A sum of squares for two coupled anharmonic coordinates

(a) A particle in two dimensions has H = −∇² + V with V = x⁴/2 + x² − 4xy + 9y² (ħ²/2m = 1). E₀ is its lowest energy. Enclose E₀ between a sum of squares and a Gaussian.
(b) As in (a), with V = x⁴ + x² − 4xy + 9y².
(c) As in (a), with V = 2x⁴ + x² − 4xy + 9y².

Bounds are rounded outwards (lower ones down, upper ones up). Gaps and percentages come from the rounded numbers as printed.

(a) For any real vector field W, H = ΣAᵢ†Aᵢ + U with Aᵢ = ∂ᵢ + Wᵢ and U = V + div W − |W|². So E₀ ≥ min U.

W = (x, y) has div W = 2 and |W|² = x² + y², so
  U = x⁴/2 − 4xy + 8y² + 2
    = (1/2)(x² − 1/2)² + (1/2)(x − 4y)² + 15/8
and E₀ ≥ 15/8 > 1.87.

W = (x/2, 5y/2) has div W = 3 and |W|² = x²/4 + 25y²/4, so
  U = x⁴/2 + 3x²/4 − 4xy + 11y²/4 + 3
    = (1/2)(x² − 3/4)² + (3/2)(x − 4y/3)² + y²/12 + 87/32
and E₀ ≥ 87/32 > 2.71.

Upper bound. Let ψ² be Gaussian with covariance C = [[α, κ], [κ, β]] and mean 0, so that its kinetic energy is tr C⁻¹/4. Here ⟨V⟩ = 3α²/2 + α − 4κ + 9β. With α = 2/5, β = 1/5 and κ = 2/25, E₀ ≤ (125/184 + 125/92) + (6/25 + 2/5 − 8/25 + 9/5) = 19127/4600 < 4.16.

So 2.71 ≤ E₀ ≤ 4.16, a gap of 35% of the zero-point energy. Numerically (uncertified) E₀ ≈ 4.128. On the same scale the lower bounds 1.87 and 2.71 miss it by 55% and 34%, and the upper by 0.78%.

(b) W = (3x/2, 3y/2) has div W = 3 and |W|² = 9x²/4 + 9y²/4, so
  U = x⁴ − 5x²/4 − 4xy + 27y²/4 + 3
    = (x² − 23/24)² + (2/3)(x − 3y)² + 3y²/4 + 1199/576
and E₀ ≥ 1199/576 > 2.081.

W = (x, 5y/2) has div W = 7/2 and |W|² = x² + 25y²/4, so
  U = x⁴ − 4xy + 11y²/4 + 7/2
    = (x² − 8/11)² + (16/11)(x − 11y/8)² + 719/242
and E₀ ≥ 719/242 > 2.971.

W = (31x/25 − 12y/25, 74y/25 − 12x/25) has div W = 21/5 and |W|² = 221x²/125 − 504xy/125 + 1124y²/125, so
  U = x⁴ − 96x²/125 + 4xy/125 + y²/125 + 21/5
    = (x² − 2/5)² + (4/125)(x + y/2)² + 101/25
and E₀ ≥ 101/25 = 4.04.

Upper bound. Here ⟨V⟩ = 3α² + α − 4κ + 9β. With α = 1/3, β = 1/6 and κ = 1/30, E₀ ≤ (75/98 + 75/49) + (1/3 + 1/3 − 2/15 + 3/2) = 3182/735 < 4.330.

So 4.040 ≤ E₀ ≤ 4.330, a gap of 6.7% of the zero-point energy. Numerically (uncertified) E₀ ≈ 4.3004. On the same scale the lower bounds 2.081, 2.971 and 4.040 miss it by 52%, 31% and 6.1%, and the upper by 0.69%.

(c) W = (3x/2, 3y/2) has div W = 3 and |W|² = 9x²/4 + 9y²/4, so
  U = 2x⁴ − 5x²/4 − 4xy + 27y²/4 + 3
    = 2(x² − 1/2)² + (3/4)(x − 8y/3)² + 17y²/12 + 5/2
and E₀ ≥ 5/2 = 2.5.

W = (x, 5y/2) has div W = 7/2 and |W|² = x² + 25y²/4, so
  U = 2x⁴ − 4xy + 11y²/4 + 7/2
    = 2(x² − 4/11)² + (16/11)(x − 11y/8)² + 783/242
and E₀ ≥ 783/242 > 3.235.

W = (29x/20 − 9y/20, 59y/20 − 9x/20) has div W = 22/5 and |W|² = 461x²/200 − 99xy/25 + 1781y²/200, so
  U = 2x⁴ − 261x²/200 − xy/25 + 19y²/200 + 22/5
    = 2(x² − 53/160)² + (1/50)(x − y)² + 3y²/40 + 53511/12800
and E₀ ≥ 53511/12800 > 4.180.

Upper bound. Here ⟨V⟩ = 6α² + α − 4κ + 9β. With α = 1/4, β = 1/6 and κ = 1/30, E₀ ≤ (75/73 + 225/146) + (3/8 + 1/4 − 2/15 + 3/2) = 39947/8760 < 4.561.

So 4.180 ≤ E₀ ≤ 4.561, a gap of 8.4% of the zero-point energy. Numerically (uncertified) E₀ ≈ 4.5360. On the same scale the lower bounds 2.500, 3.235 and 4.180 miss it by 45%, 29% and 7.8%, and the upper by 0.55%.